Weighted clusters for the spin-1/2 Heisenberg model in a field on the stacked honeycomb lattice, J = (1, 1), h = 1

Spins 1/2 sit on the infinite stacked honeycomb lattice (identical layers directly above each other). Its 3D cell has two sites (A1, A2), and A2(−1,0,0) is A2 shifted by (−1,0,0) cells. Each cell's five bonds form two symmetry classes:
class 1, J₁ = 1: A1–A2, A1–A2(−1,0,0), A1–A2(0,−1,0) (in a layer, making sheets)
class 2, J₂ = 1: A1–A1(0,0,1), A2–A2(0,0,1) (between layers, making chains)
H = Σ J Sᵢ·Sⱼ − h Σ Sᶻᵢ counts each bond once, with h = 1 and ħ = 1. Bound the ground-state energy per site, e.

Bounds are rounded outwards (lower ones down, upper ones up). Unless stated otherwise, gaps and percentages come from the printed numbers.

Let c₁, c₂ be the means of ⟨S·S⟩ over each class and m that of ⟨Sᶻ⟩ over the sites. Then e = 1.5 c₁ + c₂ − m. Let each bond take the field 0.2 |J| from each end. One bond splits by its total Sᶻ, with levels −0.75, 0.25, 0.05, 0.45. Term by term, e ≥ −(5/2) × 0.75 = −1.8750.

Any state bounds e from above. These repeat a unit along the given cell vectors, perhaps with commuting or disjoint gates on top, so that interval arithmetic can evaluate them on the infinite lattice.
optimized unit | repeated by | e ≤
four unentangled spins | (1,0,0) (0,1,0) (0,0,2) | −0.675 + 10⁻⁶
four spins with 10 commuting gates exp(−iθSᶻSᶻ), one a bond, in local axes | (1,0,0) (0,1,0) (0,0,2) | −0.8007
one 16-site cluster | (1,0,2) (1,0,−2) (1,−2,0) | −0.7601
one 16-site cluster joined by four 4-site gates | (2,−2,0) (1,1,0) (0,0,2) | −0.8080

For Anderson's cluster bound, spread one cell's total couplings, 3 for c₁, 2 for c₂ and −2 for m, over the matching terms in a cluster, to make an operator W. Averaged over its symmetry copies, ⟨W⟩ = 2e in the ground state, so e ≥ λ/2 for its lowest eigenvalue λ. The weights can be tuned, and other terms added with weights that cancel over equivalent places, since neither changes that average. These are six of 42 clusters tried with tuned weights, each the best trade-off of bound and simplicity in its size range, except V, picked as a weaker contrast:
I, A1 with four of its five neighbours: A1, A2(−1,0,0), A2(0,−1,0), A1(0,0,1), A1(0,0,−1)
II, A1 with its five neighbours: A1, A1(0,0,1), A1(0,0,−1), A2, A2(−1,0,0), A2(0,−1,0)
III, a class-2 bond with seven of its eight neighbours: A1, A1(0,0,1), A2, A2(0,0,1), A2(−1,0,0), A2(0,−1,0), A2(−1,0,1), A2(0,−1,1), A1(0,0,−1)
IV, a square with eight of its twelve neighbours: A1, A2, A2(0,0,1), A1(0,0,1), A1(0,0,−1), A2(0,0,−1), A1(1,0,0), A1(0,1,0), A1(1,0,1), A1(0,1,1), A2(−1,0,0), A2(0,−1,0)
V, a class-2 bond with its eight neighbours and two further sites: A1, A1(0,0,1), A1(0,0,−1), A1(0,0,2), A1(0,0,−2), A1(0,0,3), A2, A2(−1,0,0), A2(0,−1,0), A2(0,0,1), A2(−1,0,1), A2(0,−1,1)
VI, A1 with its five neighbours and eight further sites: A1, A1(0,0,1), A1(0,0,−1), A1(0,0,2), A1(0,0,−2), A2, A2(−1,0,0), A2(0,−1,0), A2(0,0,1), A2(0,0,−1), A2(−1,0,1), A2(−1,0,−1), A2(0,−1,1), A2(0,−1,−1)

The table has certified lower bounds on e, with the number of free weights in brackets. The gap is from a row's best bound to the best trial state's energy, relative to that energy's magnitude, 0.8080.
cluster | sites | bonds by class | equal weights | tuned weights | added pair terms | added three-site terms | gap | seconds
I | 5 | 2+2 | −1.2530 | −0.9911 (2) | none free | none free | 23% | 0.1
II | 6 | 3+2 | −1.2084 | −0.9156 (2) | none free | none free | 13% | 0.5
III | 9 | 6+5 | −1.0338 | −0.9118 (7) | −0.9025 (19) | −0.8904 (63) | 10% | 3
IV | 12 | 9+6 | −1.0356 | −0.8976 (17) | −0.8722 (77) | not run | 7.9% | 20
V | 12 | 6+8 | −1.0167 | −0.9012 (6) | −0.8924 (20) | −0.8800 (74) | 8.9% | 12
VI | 14 | 9+10 | −1.0388 | −0.8877 (7) | −0.8696 (25) | not run | 7.6% | 12
On VI, tuned weights close 65% of the gap from −1.0388 and added pair terms 7.8%.

Number the sites of VI from 1 to 14. Each row's terms share its weight evenly.
for | terms | equal weight | mean in a ground state of that W | tuned weight
c₁ | 1–6, 1–7, 1–8 | 1 | −0.366 | 1.47
c₁ | 2–9, 2–11, 2–13, 3–10, 3–12, 3–14 | 2 | −0.377 | 1.53
c₂ | 1–2, 1–3 | 0.4 | −0.230 | 1.37
c₂ | 2–4, 3–5 | 0.4 | −0.280 | 0.42
c₂ | 6–9, 6–10, 7–11, 7–12, 8–13, 8–14 | 1.2 | −0.390 | 0.21
m | 1 | −1/7 | 0.270 | −0.64
m | 2, 3 | −2/7 | −0.275 | −0.68
m | 4, 5 | −2/7 | 0.473 | −0.06
m | 6, 7, 8 | −3/7 | −0.265 | −0.32
m | 9, 10, 11, 12, 13, 14 | −6/7 | 0.355 | −0.3
Equal weights let m be −0.275 on site 2 but 0.473 on the equivalent site 4. Tuning gives these two terms the weights −0.34 and −0.030, and both means become 0.071 in a mixture of the tuned W's lowest states. For total Sᶻ = −1, 0, 1, 2, 3, W's lowest levels are −1.7563, −1.7691, −1.7752, −1.7717, −1.7310, and no other sector goes below the least of them. With these rounded weights, interval Cholesky factorization proves W ≥ −1.7753, so e ≥ −0.8877.

That optimum still tells apart operators that the lattice makes equivalent. Added terms equalize the sets (a), (b) and (c) in turn, each the best of up to four tried, using five of the 18 further free weights.
set | added terms | mean just before its turn | weight
(a) | SˣSˣ + SʸSʸ on 1–4, 1–5 | 0.185 | −0.16
(a) | SˣSˣ + SʸSʸ on 2–3 | 0.159 | −0.21
(a) | SˣSˣ + SʸSʸ on 9–10, 11–12, 13–14 | 0.234 | 0.37
(b) | SˣSˣ + SʸSʸ on 2–10, 2–12, 2–14, 3–9, 3–11, 3–13 | −0.143 | 0.36
(b) | SˣSˣ + SʸSʸ on 4–6, 4–7, 4–8, 5–6, 5–7, 5–8 | −0.192 | −0.36
(c) | Sᶻ₁Sᶻ₄, Sᶻ₁Sᶻ₅ | 0.046 | 0.03
(c) | Sᶻ₂Sᶻ₃ | 0.044 | −0.19
(c) | Sᶻ₉Sᶻ₁₀, Sᶻ₁₁Sᶻ₁₂, Sᶻ₁₃Sᶻ₁₄ | 0.086 | 0.16
The ten earlier weights are now 0.95, 2.05, 1.22, 0.62, 0.16, −0.5, −0.84, −0.07, −0.21, −0.38. With this rounding, W ≥ −1.7485, so e ≥ −0.8743, a gain of 0.0134. With unrounded weights, the three steps bring 46%, 44% and 10% of the gain. The table's −0.8696 comes from a separate certificate, with all 25 free weights tuned to seven decimals.

The best lower bound is the table's entry for VI with added pair terms, whose certificate isn't printed. So −0.8696 ≤ e ≤ −0.8080, which is 0.1330 to 0.1946 below the unentangled state's −0.675. Diagonalizing 16 sites with periods (1,0,2) (1,0,−2) (1,−2,0) gives an uncertified −0.8582.
uncertified mean | optimum of cluster VI | best trial state | difference × coefficient in e
c₁ | −0.3330 | −0.2867 | 0.0695
c₂ | −0.3022 | −0.2994 | 0.0028
m | 0.0678 | 0.0787 | −0.0109
The last column adds up to 0.0614, which differs from cluster VI's gap of 0.0616 owing to rounding.

Retuning cluster IV, without added terms, at other values of h gives these bounds, beside its uncertified means:
h | e ≥ | c₁ | c₂ | m
0.25 | −0.8658 | −0.34 | −0.35 | 0.02
0.5 | −0.8719 | −0.34 | −0.35 | 0.03
0.75 | −0.8823 | −0.33 | −0.34 | 0.05
1.25 | −0.9177 | −0.32 | −0.33 | 0.08
1.5 | −0.9409 | −0.31 | −0.32 | 0.10
2 | −1.0062 | −0.27 | −0.28 | 0.16
Used as a trial state at another h, the original ground state has energy e + (−m)(h − 1), which can't be below that row's bound. Since e ≤ −0.8080, h = 2 gives m ≤ (−1.0062 + 0.8080)/(−1) ≤ 0.199 and h = 0.25 gives m ≥ (−0.8658 + 0.8080)/0.75 ≥ −0.078.